The dipole moment μ_z of the thymine radical cation from energy bounds alone

The thymine radical cation, C₅H₆N₂O₂⁺, has the SMILES Cc1c[nH]c(=O)[nH]c1=O when neutral, whose order numbers its heavy atoms. Its heavy atoms are held planar, with these (x, y, z) in Å and their images under x → −x: C1 (0, 0.25, −2.22), C2 (0, 0.12, −0.75), C3 (0, 1.23, 0.12), N4 (0, 1.06, 1.44), C5 (0, −0.22, 2.12), O6 (0, −0.25, 3.32), N7 (0, −1.29, 1.25), C8 (0, −1.25, −0.15), O9 (0, −2.25, −0.82), H on C1 (0.87, −0.28, −2.64), H on C1 (0, 1.28, −2.55). The other hydrogens lie on the outer bisectors, with C–H = 1.09 Å and N–H = 1.01 Å. π means odd in x. Ĥ is the Coulomb Hamiltonian of 11 π electrons (54 more are frozen) in 8 orbitals: π₁² π₂² π₃² π₄² π₅² π₆¹ of Hartree–Fock (ROHF) in 6-31G, and the lowest 2 of the 4 virtual π combinations closest to the STO-3G space. Its rounded integrals define a finite-basis problem, not the continuum one. Energies are in mEh, with totals counted from E(ROHF) = −450.998 Eh. The spin-averaged Fock levels are π₁ −870, π₂ −781 (20% each on C8 and O9), π₃ −763 (25% on C1), π₄ −715 (24% on O6), π₅ −613 (47% on N7), π₆ −421 (57% on C2), π₇ −44 (46% on C3) and π₈ 17 (39% on C5). Percentages are uncertified weights of orbitals on atoms and, below, of vectors in excitations i → a of the ROHF determinant (only the largest are listed).

ψ is the lowest of 1008 ²A″ states (in Cs), and A is the dipole moment μ_z, Σqz over all charges q, about the centre of nuclear charge (in D). Operators are projected on these states. Enclose ⟨A⟩ in ψ from the concavity of the lowest energy of Ĥ + λA, using a sharp floor under the second level and these trial states, found anew at each λ in fixed orbitals: configuration interaction truncated by excitation rank. Bounds are rounded outwards. Widths are taken from the printed bounds; other table entries, intermediate steps and diagnostics use unrounded values.

As exceptions, the worked example's bounds on ⟨A⟩, its δ, each λ* and ratios quoted in the text come from the printed numbers. The Ritz bound U is rounded up, and Temple's L down.

Shell by shell, ROHF gives −5.150 (frozen electrons) − 2×4.139 (π₁) + 2×3.760 (π₂) + 2×4.755 (π₃) − 2×1.229 (π₄) − 2×3.848 (π₅) + 3.731 (π₆) ≈ −2.82. A's spectrum lies between A₋ = −49.6 and A₊ = 38.7. With ψ as a trial state, the lowest ²A″ level of Ĥ + λ(A + 2.8) obeys E₀(λ) ≤ E₀(0) + λ(⟨A⟩ + 2.8). So ⟨A⟩ is enclosed by a Ritz bound U ≥ E₀(0) and Temple's L = E − σ²/(β − E) ≤ E₀(±λ), where E and σ are a trial state's mean energy and spread. β is the second level (at λ = 0, 75% π₅ → π₆) rounded down, and is proved by an untimed Cholesky factorization after lifting the lowest state. λ is in mEh per D.

CISDT (608 functions) has U = −41.47. At λ = 5, L = −41.644 − 28.214²/(102 + 41.644) ≈ −47.19, so ⟨A⟩ ≥ −2.8 + (−47.19 + 41.47)/5 ≈ −4.0. At λ = −5, L = −50.447 − 34.591²/(56 + 50.447) ≈ −61.69, so ⟨A⟩ ≤ −2.8 + (−41.47 + 61.69)/5 ≈ 1.3.
λ | E | σ | β | L | ⟨A⟩
−20 | −141.04 | 38.7 | −63 | −160.25 | ≤ 3.2
−10 | −69.18 | 37.2 | 19 | −84.86 | ≤ 1.6
−5 | −50.45 | 34.6 | 56 | −61.69 | ≤ 1.3
−2 | −43.95 | 32.7 | 75 | −52.97 | ≤ 3.0
−1 | −42.53 | 32.1 | 81 | −50.88 | ≤ 6.7
0 | −41.48 | 31.5 | 86 | −49.24 | –
1 | −40.78 | 30.8 | 90 | −48.04 | ≥ −9.4
2 | −40.45 | 30.1 | 94 | −47.22 | ≥ −5.7
5 | −41.64 | 28.2 | 102 | −47.19 | ≥ −4.0
10 | −51.13 | 25.5 | 98 | −55.50 | ≥ −4.3
20 | −103.27 | 27.5 | 7 | −110.14 | ≥ −6.3

Summed over excited states, the uncertified curvature −E₀″(0) is χ = 2×1.72²/128 (75% π₅ → π₆) + 2×1.95²/182 (55% π₄ → π₆) + 2×3.32²/255 (57% π₆ → π₇) + 2×4.23²/402 (66% π₅ → π₈) + … ≈ 0.364. If the uncertainty δ = U − L(0) = 7.77 and χ stayed constant, ±λ would give a width of 2δ/λ + χλ, which is least, 4.8, at λ* = √(15.54/0.364) ≈ 6.5. Of the actual 5.3, rounding aside, about 61% comes from the errors of L, 35% from curvature and the rest from the error of U.

For each trial space, trying round λ in a range set by λ*, the excitation gap and A's spread, and with the width in units of 0.918, the distance from ROHF's −2.821 to the uncertified true −1.903:
trial | dimension | ms each | δ | λ* | best λ tried | lower | upper | width
ROHF | 1 | <0.1 | 440 | 49 | 10, −5 | −48 | A₊ | 94
CIS | 28 | 0.3 | 410 | 47 | ±20 | −28 | A₊ | 73
CISD | 208 | 2 | 16 | 9.4 | 10, −5 | −5.4 | 4.5 | 11
CISDT | 608 | 24 | 7.8 | 6.5 | ±5 | −4.0 | 1.3 | 5.8
CISDTQ | 933 | 81 | 0.038 | 0.46 | ±0.5 | −2.07 | −1.72 | 0.38

From CISDT to CISDTQ, δ shrinks 210-fold and the width 15-fold. The ROHF value, −2.821, is first excluded by CISDTQ, and that proves that correlation in this space raises ⟨A⟩ by 0.75 to 1.11 D. ⟨A⟩ is negative, as CISDTQ is the first to prove. Of the uncertified shift, 0.918, changes of occupation (chiefly π₂ −0.016, π₄ −0.030, π₅ −0.027, π₇ +0.037 and π₈ +0.047) supply −0.047. The other 0.965 is off-diagonal, A_pq times the density matrix, with its largest terms from π₄–π₆ (2×3.17×0.0718 ≈ 0.46), π₃–π₄ (2×6.91×0.0122 ≈ 0.17) and π₄–π₅ (2×4.59×0.00869 ≈ 0.080).